How much charge puts PH¹⁵⁺'s 1sσ level at −1250/9?

An electron in ℝ³ has H = −½Δ − λ(15/r_A + 1/r_B) in atomic units, with A and B fixed 0.06 apart. 1sσ is the lowest level with axial angular momentum 0. We enclose the coupling λ at which its energy is −1250/9.

Bounds are rounded outwards (lower ones down, upper ones up), and the denominator ⟨P·WP⟩ is rounded down. Gaps come from the printed bounds.

Put ξ = (r_A+r_B)/0.06, η = (r_B−r_A)/0.06 and ψ = e^(−0.5ξ)P(ξ,η). Times 2r_Ar_B, the equation becomes LP = λWP, with W = 0.96ξ + 0.84η ≥ 0.12 and
LP = −(ξ²−1)(P_ξξ − P_ξ) − 2ξ(P_ξ − 0.5P) − (1−η²)(P_ηη − 0.25P) + 2ηP_η.
L is symmetric for the weight e^(−ξ), under which ξ and η are independent, with ⟨ξ⟩ = 2, ⟨ξ²⟩ = 5, ⟨η²⟩ = 1/3, ⟨η⁴⟩ = 1/5, ⟨η⁶⟩ = 1/7, ⟨η⁸⟩ = 1/9 and ⟨η¹⁰⟩ = 1/11.

λ is the lowest eigenvalue of this problem, and Temple's bound needs a floor ρ under the second. The values of 1/λ are the eigenvalues of the attraction relative to −½Δ + 1250/9. For one charge Z they are (3/50)Z times 1 (once), 1/2, 1/3, …, from hydrogen's levels at m = 0. By Weyl's inequality, the sum's second is at most A's second plus B's first. So 1/λ₂ ≤ (9/10)(1/2) + (3/50)(1), and ρ = 100/51 will do. Adding the two top ones already gives λ ≥ 25/24.

L acts as
L(1) = 0.25 + ξ − 0.25η²,
L(η) = 2.25η + ξη − 0.25η³,
L(η²) = −2 + 6.25η² + ξη² − 0.25η⁴,
L(η³) = −6η + 12.25η³ + ξη³ − 0.25η⁵,
so P = 45 + 20η + 5η² + η³ has LP = 1.25 + 45ξ + 39η + 20ξη + 20η² + 5ξη² + 7.25η³ + ξη³ − 1.25η⁴ − 0.25η⁵ and WP = 43.2ξ + 37.8η + 19.2ξη + 16.8η² + 4.8ξη² + 4.2η³ + 0.96ξη³ + 0.84η⁴.
Then ⟨P·LP⟩/⟨P·WP⟩ ≈ 5306.237/5011.154, the mean, is between 1.05888 and 1.05889, so λ ≤ 1.05889. The residual f = LP − 1.06WP is
1.25 − 0.792ξ − 1.068η − 0.352ξη + 2.192η² − 0.088ξη² + 2.798η³ − 0.0176ξη³ − 2.1404η⁴ − 0.25η⁵.
Averaged over η, f² is about 2.678 − 2.680ξ + 0.7191ξ², and its exact coefficients give ⟨f²⟩ ≤ 0.915. The variance is at most ⟨f²/W⟩/⟨P·WP⟩, and W ≥ 0.12 puts that under 0.915/(0.12×5011.154) ≤ 0.00153. Temple's bound, mean − variance/(ρ − mean), is λ ≥ 1.05888 − 0.00153/(100/51 − 1.05889) ≥ 1.0571.

Goerisch's device recovers what W ≥ 0.12 wastes: for any polynomial w, ⟨f²/W⟩ ≤ 2⟨fw⟩ − ⟨Ww²⟩ + ⟨(f−Ww)²⟩/0.12. From 7.63 at w = 0, the best w of degrees (0,1) in ξ and η gives 5.77 (λ ≥ 1.05760), (1,2) gives 2.61 (λ ≥ 1.05830), (1,4) gives 1.65 (λ ≥ 1.05851), (2,6) gives 0.874 (λ ≥ 1.05868) and (4,8) gives 0.525 (λ ≥ 1.05876).

At w = 0, dropping any term but the 45 from 45 + 20η + 5η² + η³ leaves only λ ≤ 1.13 without 20η, [0.89, 1.07] without 5η² and [1.0523, 1.0590] without η³.

Lehmann's method maximizes Temple's bound over all P of given degrees in ξ and η, still with ρ = 100/51. The small w has the same degrees as P, and the large w, which the gap refers to, one more in ξ and two more in η. Each row raises whichever degree turns out to help more.
degrees | λ ≥ (small w) | λ ≥ (large w) | λ ≤ | gap/λ | time
(0,0) | none | 0.828 | 1.129 | 28% | 2 ms
(0,1) | 0.959 | 1.044 | 1.062 | 1.7% | 2 ms
(0,2) | 1.05498 | 1.05815 | 1.05892 | 0.073% | 3 ms
(0,3) | 1.05791 | 1.05862 | 1.05889 | 0.025% | 5 ms
(1,3) | 1.058643 | 1.058782 | 1.058851 | 0.0065% | 10 ms
(2,3) | 1.058779 | 1.058824 | 1.058848 | 0.0023% | 40 ms
(3,3) | 1.0588153 | 1.0588370 | 1.0588471 | 0.00095% | 70 ms
(4,3) | 1.0588258 | 1.0588411 | 1.0588470 | 0.00056% | 70 ms
(4,4) | 1.0588412 | 1.0588443 | 1.0588468 | 0.00024% | 0.1 s

By scaling, charges 15 and 1 at the distance 0.06λ have the energy (−1250/9)/λ². By the virial theorem, distance times energy falls as they part, so PH¹⁵⁺ at 0.06 has 1sσ above (−1250/9)/1.058844 ≥ −131.2.